Temple's inequality by Wick ordering in two dimensions

(a) A particle in two dimensions has H = −∇² + V with V = x²y²/2 + y⁴ + x² + xy + y² (ħ²/2m = 1). E₀ is its lowest energy. Enclose E₀ from the mean and variance of H in a Gaussian.
(b) As in (a), with V = x²y²/2 + y⁴ + 4x² + xy + y².

Bounds are rounded outwards (lower ones down, upper ones up), and energy variances are rounded up. Gaps and percentages come from the rounded numbers as printed.

(a) The ground state is unchanged by every reversal of coordinates that keeps V; let E₁ be the next such level. With V₀ = x² + y²,
  V − V₀ = y⁴ + (1/2)(xy + 1)² − 1/2
V₀'s first such excited state is the one that grows as x² times its Gaussian, at 1 + 1 + 2 + 2 = 6, so E₁ ≥ 6 − 1/2 = 11/2 = ρ. If E₁ ≥ ρ, then (H − E₀)(H − ρ) ≥ 0, so a state of mean energy η < ρ and variance σ² gives Temple's bounds η − σ²/(ρ − η) ≤ E₀ ≤ η.

If a Gaussian φ² gives x the variance α, the Wick powers :x²: = x² − α, :x³: = x³ − 3αx and :x⁴: = x⁴ − 6αx² + 3α² are orthogonal, with ⟨(:xⁿ:)²⟩ = n!αⁿ. Mixed powers are their products. In them, the constant term of Hφ/φ is η and the rest gives σ².

Take φ = e^(−x²/2 − y²), with variances (1/2, 1/4). Then
  Hφ/φ = x²y²/2 + y⁴ + xy − 3y² + 3
    = (1/2):x²y²: + :y⁴: + (1/8):x²: + :xy: − (5/4):y²: + 5/2
  σ² = (1/2)²(1/16) + (3/32) + (1/8)²(1/2) + (1/8) + (5/4)²(1/8) ≤ 0.438
with 45% of that from :y²:. So η = 5/2 and E₀ ≥ 5/2 − 0.438/(11/2 − 5/2) = 1177/500 = 2.354.

Take φ = e^(−x²/2 − 7y²/8), with variances (1/2, 2/7). Then
  Hφ/φ = x²y²/2 + y⁴ + xy − 33y²/16 + 11/4
    = (1/2):x²y²: + :y⁴: + (1/7):x²: + :xy: − (11/112):y²: + 971/392
  σ² = (1/2)²(4/49) + (384/2401) + (1/7)²(1/2) + (1/7) + (11/112)²(8/49) ≤ 0.335
with 48% of that from :y⁴:. So η = 971/392 and E₀ ≥ 971/392 − 0.335/(11/2 − 971/392) > 2.366.

So 2.366 ≤ E₀ ≤ 2.478, a gap of 4.6% of the zero-point energy. Numerically (uncertified) E₀ ≈ 2.4399. On the same scale the lower bounds 2.354 and 2.366 miss it by 3.5% and 3.0%, and the upper bounds 2.500 and 2.478 by 2.5% and 1.6%.

(b) With V₀ = 4x² + 4y²,
  V − V₀ = (y² − 3/2)² + (1/2)(xy + 1)² − 11/4
V₀'s first such excited state is the one that grows as x² times its Gaussian, at 2 + 2 + 4 + 4 = 12, so E₁ ≥ 12 − 11/4 = 37/4 = ρ.

Take φ = e^(−x² − y²), with variances (1/4, 1/4). Then
  Hφ/φ = x²y²/2 + y⁴ + xy − 3y² + 4
    = (1/2):x²y²: + :y⁴: + (1/8):x²: + :xy: − (11/8):y²: + 111/32
  σ² = (1/2)²(1/64) + (3/32) + (1/8)²(1/8) + (1/16) + (11/8)²(1/8) ≤ 0.399
with 59% of that from :y²:. So η = 111/32 and E₀ ≥ 111/32 − 0.399/(37/4 − 111/32) > 3.399.

Take φ = e^(−x² − 7y²/8), with variances (1/4, 2/7). Then
  Hφ/φ = x²y²/2 + y⁴ + xy − 33y²/16 + 15/4
    = (1/2):x²y²: + :y⁴: + (1/7):x²: + :xy: − (25/112):y²: + 1349/392
  σ² = (1/2)²(1/49) + (384/2401) + (1/7)²(1/8) + (1/14) + (25/112)²(8/49) ≤ 0.248
with 64% of that from :y⁴:. So η = 1349/392 and E₀ ≥ 1349/392 − 0.248/(37/4 − 1349/392) > 3.398.

So 3.399 ≤ E₀ ≤ 3.442, a gap of 1.3% of the zero-point energy. Numerically (uncertified) E₀ ≈ 3.4199. On the same scale the lower bounds 3.399 and 3.398 miss it by 0.61% and 0.64%, and the upper bounds 3.469 and 3.442 by 1.4% and 0.65%.